A one-dimensional cluster ABC with contact forces

The real line holds one particle A of mass 2, one particle B of mass 1 and one particle C of mass 4. H = Σpᵢ²/2mᵢ + Σgᵢⱼδ(xᵢ − xⱼ) over three pairs (ħ = 1), where g(AB) = −2, g(AC) = −2 and g(BC) = 1. Is ABC stable, and where is the bottom E of its spectrum?

Decimal bounds, including those on the margin of stability, are rounded outwards (lower ones down, upper ones up). Percentages come from the printed bounds.

A pair of reduced mass μ has the cusp exp(−κ|x|), with κ = −μg: κ(AB) = 2 × 2/3 = 4/3, κ(AC) = 2 × 4/3 = 8/3 and κ(BC) = −1 × 4/5 = −4/5. So AB is bound at −½ × 4/3 × 2 = −4/3 and AC is bound at −½ × 8/3 × 2 = −8/3.

Hall–Post: the internal kinetic energy is the sum of the pairs' relative ones with weights (mᵢ + mⱼ)/7, and each weight divides that pair's energy. Dropping the BC repulsion leaves E ≥ −(4/3)/(3/7) − (8/3)/(6/7) = −56/9 ≥ −6.2223.

Barta: E is at least the least Hψ/ψ of any positive ψ. The product ψ of the three cusps cancels every δ, and decays in each gap at the rate a = Σκ of the pairs spanning it. With vᵢ = −∂ᵢ ln ψ/mᵢ, the three orderings up to reflection have
ordering | a | v | Hψ/ψ = −Σ½mv² | probability
ABC | 4, 28/15 | −2, 32/15, 7/15 | −4 − 512/225 − 98/225 = −302/45 | 1/12
ACB | 4, 8/15 | −2, 13/15, 8/15 | −4 − 338/225 − 32/225 = −254/45 | 7/24
BAC | 8/15, 28/15 | −8/15, −2/3, 7/15 | −32/225 − 4/9 − 98/225 = −46/45 | 5/8
The least value, in ABC, proves E ≥ −302/45 ≥ −6.7112. The probabilities go as 1/Πa, and averaging gives E ≤ −128/45 ≤ −2.8444.

The v need not be a gradient. Squaring ∂ᵢ + mᵢvᵢ proves E ≥ −max Σ½mv² whenever the separation speeds of two neighbours, before and after their exchange, add up to at least −2g: 4 for AB, 4 for AC and −2 for BC. The optimum rounds to this, with v reversed and negated in mirror images.
ordering | v | Σ½mv²
ABC | −1.3, 1.91, 0.18 | 3.57885
ACB | −1.59, 0.69, 0.42 | 3.5685
BAC | −1.66, −0.87, 0.85 | 3.5797
In ACB, for instance, AC has 2.28 + 1.72 = 4 with CAB and CB has −0.27 − 1.73 = −2 with ABC. Hence E ≥ −3.5797.

For an upper bound, let the rate in a gap depend freely on the two groups that it separates: a = 3.6 for A–BC, 0.97 for B–AC and 2.5 for C–AB.
ordering | probability | v | Σ½mv² | contacts Σga
ABC | 0.1372 | −1.8, 1.1, 0.625 | 4.626 | −7.2 + 2.5 = −4.7
ACB | 0.3536 | −1.8, 0.6575, 0.97 | 4.575 | −7.2 + 0.97 = −6.23
BAC | 0.5092 | −0.97, −0.765, 0.625 | 1.837 | −1.94 − 5 = −6.94
The unrounded entries give E ≤ −3.1937, and sums of 3, 8 and 24 such functions give −3.2477, −3.2936 and −3.3027 (0.69 s).

Against E ≤ −3.3027, relative gaps are 88% for Hall–Post, 103% for Barta and 8.2% for the unrounded v, whose bound is −3.5751 (6 ms). Dropping the BC repulsion lowers that to −4.226. Uncertified, the optimum's multipliers (and the trial state) give probability 0.370 (0.462) to BAC, 0.395 (0.387) to ACB and 0.235 (0.151) to ABC, while ⟨δ⟩ is 1.23 (1.05) for AB, 2.51 (2.56) for AC and 0.33 (0.62) for BC.

Thresholds are −8/3 for B + AC, −4/3 for C + AB and 0 for A + BC. So ABC is stable, by at least 0.6360 and at most 0.9085, against B + AC.